Casimir inequalities for a spin-(½, 3/2) Heisenberg strip with two sites, one triangle and one square per cell

Each cell n ∈ ℤ has spins aₙ and bₙ of lengths ½ and 3/2 (ħ = 1), and

H = Σₙ [4 (aₙ·bₙ + aₙ·bₙ₊₁ + bₙ·aₙ₊₁) + 3 aₙ·aₙ₊₂].

Bound the ground-state energy per cell, e, in exact rationals by adding angular momenta.

Bounds and percentage ranges are rounded outwards (lower ends down, upper ends up), but a fraction's decimal after ≈ is rounded to the nearest. The gap and percentages come from the printed bounds.

Averaged over n, let x = ⟨aₙ·bₙ⟩, y = ⟨aₙ·bₙ₊₁ + bₙ·aₙ₊₁⟩/2 and z = ⟨aₙ·aₙ₊₂⟩, so that e = 4x + 8y + 3z. A block here is two groups of spins, with one coupling inside each and one between them. The pairs in a group of total length A add up to [A(A + 1) − Σs(s + 1)]/2, and groups of lengths A ≥ B have a scalar product in [−B(A + 1), AB]. A block's lowest level, averaged over its images under the lattice's symmetries, is a linear inequality on the means, and a linear program combines these.

Single bonds give x ≥ −5/4, y ≥ −5/4 and z ≥ −3/4, so e ≥ −5 − 10 − 9/4 = −69/4 = −17.25.

Blocks of three spins:
- a₂·(b₁ + b₂) ≥ −½×(3 + 1), so x + y ≥ −2 (the last optimum had −5/2).
- a₂·(b₁ + b₃) ≥ −½×(3 + 1), so y ≥ −1 (was −5/4).
- With a₁ + a₃ of length 0 or 1, 2 b₂·(a₁ + a₃) + 5 a₁·a₃ is at least 0 − 15/4 = −15/4 or −5 + 5/4 = −15/4, so 4y + 5z ≥ −15/4 (was −35/4).
Then e = 4(x + y) + (8/5)y + (3/5)(4y + 5z) ≥ −8 − 8/5 − 9/4 = −237/20 = −11.85. An optimal point is x = −1, y = −1, z = 1/20.

Blocks of four spins:
- a₂·(b₁ + b₂ + b₃) ≥ −½×(9/2 + 1), so x + 2y ≥ −11/4 (was −3).
Then e = (12/5)(x + y) + (8/5)(x + 2y) + (3/5)(4y + 5z) ≥ −24/5 − 22/5 − 9/4 = −229/20 = −11.45. An optimal point is x = −5/4, y = −3/4, z = −3/20. Such blocks of five or six gain nothing in x, y and z alone.

Bring in the uncoupled p = ⟨aₙ·aₙ₊₁⟩, which must cancel in the end:
- With a₁ + a₂ of length 0 or 1, (a₁ + a₂)·(b₁ + b₂) + 4 a₁·a₂ is at least 0 − 3 = −3 or −4 + 1 = −3, so x + y + 2p ≥ −3/2.
- With a₁ + a₃ of length 0 or 1, −2 a₂·(a₁ + a₃) + a₁·a₃ is at least 0 − 3/4 = −3/4 or −1 + 1/4 = −3/4, so z − 4p ≥ −3/4.
Then e = (16/7)(x + 2y) + (12/7)(x + y + 2p) + (3/7)(4y + 5z) + (6/7)(z − 4p) ≥ −44/7 − 18/7 − 45/28 − 9/14 = −311/28 ≈ −11.1071. An optimal point is x = −27/28, y = −25/28, z = −1/28, p = 5/28.

Bring in the uncoupled q = ⟨bₙ·bₙ₊₁⟩, r = ⟨aₙ·bₙ₊₂ + bₙ·aₙ₊₂⟩/2 and t = ⟨bₙ·bₙ₊₂⟩, which must cancel in the end:
- With a₁ + a₃ of length 0 or 1, (a₁ + a₃)·(b₁ + b₂) + 4 a₁·a₃ is at least 0 − 3 = −3 or −4 + 1 = −3, so x + 2y + 4z + r ≥ −3.
- With a₁ + a₃ of length 0 or 1, 2 (a₁ + a₃)·(b₁ + b₂ + b₃) + 11 a₁·a₃ is at least 0 − 33/4 = −33/4 or −11 + 11/4 = −33/4, so 4x + 4y + 11z + 4r ≥ −33/4.
- With b₂ + a₃ + b₃ of length ½, 3/2, 5/2 or 7/2, −7 b₁·(b₂ + a₃ + b₃) + 3 (b₂·a₃ + b₂·b₃ + a₃·b₃) is at least −21/4 − 45/4 = −33/2, −63/4 − 27/4 = −45/2, −105/4 + 3/4 = −51/2 or −147/4 + 45/4 = −51/2, so 3x + 3y − 4q − 7r − 7t ≥ −51/2.
- With b₁ + b₂ + b₃ of length ½, 3/2, 5/2, 7/2 or 9/2, 9 a₂·(b₁ + b₂ + b₃) + b₁·b₂ + b₁·b₃ + b₂·b₃ is at least −12, −15, −17, −18 or −18, so 9x + 18y + 2q + t ≥ −18.
- With b₂ + a₃ of length 1 or 2, −4 b₁·(b₂ + a₃) + 3 b₂·a₃ is at least −6 − 15/4 = −39/4 or −12 + 9/4 = −39/4, so 3y − 4q − 4r ≥ −39/4.
- With b₁ + b₃ of length 0, 1, 2 or 3, 6 a₂·(b₁ + b₃) + b₁·b₃ is at least 0 − 15/4 = −15/4, −6 − 11/4 = −35/4, −9 − 3/4 = −39/4 or −12 + 9/4 = −39/4, so 12y + t ≥ −39/4.
Then e = (850/1423)(x + 2y + 4z + r) + (79/1423)(4x + 4y + 11z + 4r) + (206/4269)(3x + 3y − 4q − 7r − 7t) + (480/1423)(9x + 18y + 2q + t) + (514/4269)(3y − 4q − 4r) + (2/4269)(12y + t) ≥ −2550/1423 − 2607/5692 − 1751/1423 − 8640/1423 − 3341/2846 − 13/2846 = −61079/5692 ≈ −10.7307.

All two-group blocks of up to six among nine consecutive spins (ordered a₁, b₁, a₂, …), with 13 unknowns, give e ≥ −10.4404 from 11 inequalities, a separate certificate that is not printed. The uncoupled p, q, r and t were picked with hindsight, by trying subsets of the means in this program's certificate.

From above, take products of blocks in which two groups at full length are coupled to their least total spin. The projection theorem gives the moments, and a bond between blocks has their product. Periods of 1, 2, 3 and 4 cells were searched.
- Single spins, repeated every cell: point a₁ up and b₁ down. Then x = −3/4, y = −3/4 and z = 1/4, so e ≤ −33/4 = −8.25.
- Pairs: nothing lower was found.
- Up to four spins, repeated every two cells: couple b₁ + b₂ (spin 3) with a₁ + a₂ (spin 1) to total spin 2, pointing up, so that, for example, ⟨a₁·b₁⟩ = −1, ⟨bᶻ₁⟩ = 4/3 and ⟨aᶻ₁⟩ = −1/3. Then x = −1, y = (−2×1 − 2×4/9)/4 = −13/18 and z = 1/9, so e ≤ −85/9 ≈ −9.4444.

Numerically, weighted clusters of 9 spins certify e ≥ −10.303 (0.8 s for the best cluster tried), and a matrix-product state of bond dimension 32 certifies e ≤ −10.270 (0.9 s). The gap between the rational bounds −10.4404 (from all two-group blocks) and −85/9 is 0.996, about 9.7% of |e| ≈ 10.270. By the numerical bounds, the rational lower bound's own error is 13 to 18% of that gap.

The matrix-product state has x = −0.9354, y = −0.8833, z = 0.1792, p = 0.2200, q = 2.1574, r = −0.5701 and t = 2.0283 (uncertified). Its excess over −61079/5692 is the sum of each inequality's slack times its multiplier:

inequality | slack | multiplier | product
x + 2y + 4z + r ≥ −3 | 0.4447 | 850/1423 | 0.2656
4x + 4y + 11z + 4r ≥ −33/4 | 0.6660 | 79/1423 | 0.0370
3x + 3y − 4q − 7r − 7t ≥ −51/2 | 1.2069 | 206/4269 | 0.0582
9x + 18y + 2q + t ≥ −18 | 0.0251 | 480/1423 | 0.0085
3y − 4q − 4r ≥ −39/4 | 0.7509 | 514/4269 | 0.0904
12y + t ≥ −39/4 | 1.1787 | 2/4269 | 0.0006

These products, from the rounded means, add up to 0.4603.

With coupling J on the z bonds, e = 4x + 8y + Jz. Keep to coupled pairs. Other blocks then matter too:
- a₁·(b₁ + a₃) ≥ −½×(2 + 1), so x + z ≥ −3/2.
- a₃·(a₁ + b₃ + a₅) ≥ −½×(5/2 + 1), so x + 2z ≥ −7/4.

J | optimal x, y, z | e ≥
0 to 10 | −5/4, −3/4, −3/20 | −11 − (3/20)J
10 to 16 | −5/4, −5/8, −1/4 | −10 − (1/4)J